The vorticity at which a superconducting ring nucleates in a uniform field

The linearized Ginzburg–Landau operator H = (−i∇ − A)² + 4r² acts on the continuum ring 1/2 < r < 1, with ∂ψ/∂r = 0 at r = 1/2 and ∂ψ/∂r = 0 at r = 1. The field is B = 6, in the hole too, plus a line of 0.25 flux quanta at the centre, so A_φ = 0.25/r + 3r. Which angular factor e^(imφ) has the lowest level E, and what is E?

Bounds, including those on the potential, are rounded outwards (lower ones down, upper ones up). Gaps come from the printed numbers.

The enclosed flux is Φ = 0.25 + 3r² quanta, and sector m has the potential (m − Φ)²/r² + 4r². Since 1 ≤ Φ ≤ 3.25, any m < 1 or m > 4 has a higher potential everywhere than the nearer of those two, and can't be lowest. Put r = 1/2 + ½x and call the radial function f(x). For f > 0 obeying the boundary conditions, a sector's lowest level lies within the range of Hf/f (Barta). When its numerator and denominator are expanded in x^j(1 − x)^(n − j), with n the larger degree, Hf/f is a weighted mean of the ratios of their coefficients. Numerical solutions suggest separating the sectors at 4.

The potential alone exceeds 4.5 for m = 4.

m = 2: Hf = [−(16 + 32x + 16x²)f″ − (16 + 16x)f′ + (20 − 32x + 36x² + 52x³ + 13x⁴)f]/(4 + 8x + 4x²), with f′(1) = 0 and f′(0) = 0.
  f = 24 + 4x² − 15x³ + 13x⁴ − 3x⁵, f′ = 8x − 45x² + 52x³ − 15x⁴,
  Hf/f = (352 + 288x + 1792x² − 1884x³ + 28x⁴ + 392x⁵ − 164x⁶ + 373x⁷ + 13x⁸ − 39x⁹)/(96 + 192x + 112x² − 28x³ − 52x⁴ + 32x⁵ + 28x⁶ − 12x⁷).
The ratios are 352/96 ≈ 3.67, 3456/1056 ≈ 3.27, 16768/5104 ≈ 3.29, 48292/14196 ≈ 3.40, 86836/24980 ≈ 3.48, 99504/28808 ≈ 3.45, 72420/21812 ≈ 3.32, 32621/10508 ≈ 3.10, 8687/2944 ≈ 2.95, 1151/368 ≈ 3.13, all below 4.

m = 1: Hf = [−(16 + 32x + 16x²)f″ − (16 + 16x)f′ + (4 + 16x + 60x² + 52x³ + 13x⁴)f]/(4 + 8x + 4x²).
  f = 6 − 3x² + 2x³, f′ = −6x + 6x²,
  Hf/f = (120 + 192x + 60x² − 16x³ − 70x⁴ − 36x⁵ + 65x⁶ + 26x⁷)/(24 + 48x + 12x² − 16x³ + 4x⁴ + 8x⁵).
The ratios are 120/24 ≈ 5.00, 1032/216 ≈ 4.78, 3732/804 ≈ 4.64, 7364/1604 ≈ 4.59, 8506/1860 ≈ 4.57, 5658/1268 ≈ 4.46, 2011/480 ≈ 4.19, 341/80 ≈ 4.26, all above 4.

m = 3: Hf = [−(16 + 32x + 16x²)f″ − (16 + 16x)f′ + (68 − 80x + 12x² + 52x³ + 13x⁴)f]/(4 + 8x + 4x²).
  f = 5 + 6x² − 8x³ + 3x⁴, f′ = 12x − 24x² + 12x³,
  Hf/f = (148 − 208x + 1428x² − 956x³ + 213x⁴ − 24x⁵ − 302x⁶ + 52x⁷ + 39x⁸)/(20 + 40x + 44x² + 16x³ − 28x⁴ − 8x⁵ + 12x⁶).
The ratios are 148/20 ≈ 7.40, 976/200 ≈ 4.88, 4116/884 ≈ 4.66, 11532/2240 ≈ 5.15, 19933/3512 ≈ 5.68, 20836/3440 ≈ 6.06, 12540/2040 ≈ 6.15, 3744/672 ≈ 5.57, 390/96 ≈ 4.06, all above 4.

So the ground state has m = 2. Polynomials fitted to flatten Hf/f about the numerical energies, checked exactly, for it and for m = 1, which lies about 1.25 higher:
degree | E ≥ | E ≤ | m = 1 level ≥ | ≤ | E's gap/splitting | seconds
3 | 2.3 | 5.6 | 4.47 | 4.72 | 2.6 | 0.007
4 | 2.89 | 3.71 | 4.485 | 4.576 | 0.66 | 0.01
6 | 3.255 | 3.297 | 4.5253 | 4.5284 | 0.034 | 0.02
8 | 3.2733 | 3.2762 | 4.526810 | 4.526855 | 0.0023 | 0.03
11 | 3.274726 | 3.274758 | 4.52683149 | 4.52683233 | 2.6e-5 | 0.04
15 | 3.274742297 | 3.274742357 | 4.5268319041 | 4.5268319054 | 4.8e-8 | 0.04

The candidate sectors' lowest levels are about 4.527 (m = 1), 3.275 (m = 2), 5.411 (m = 3) and 10.376 (m = 4). The commutator bound H ≥ B + 4r² would claim 7, which is false here: it omits a boundary term.

The lowest sector as B is scaled, with the flux line fixed:
factor | m | lower | upper
0.3 | 1 | 2.6865 | 2.6866
0.55 | 1 | 2.7403 | 2.7404
0.85 | 2 | 3.2959 | 3.2960
1 | 2 | 3.2747 | 3.2748
1.1 | 2 | 3.3914 | 3.3915
So E is lower at factor 1 than at 0.85, although the field is stronger.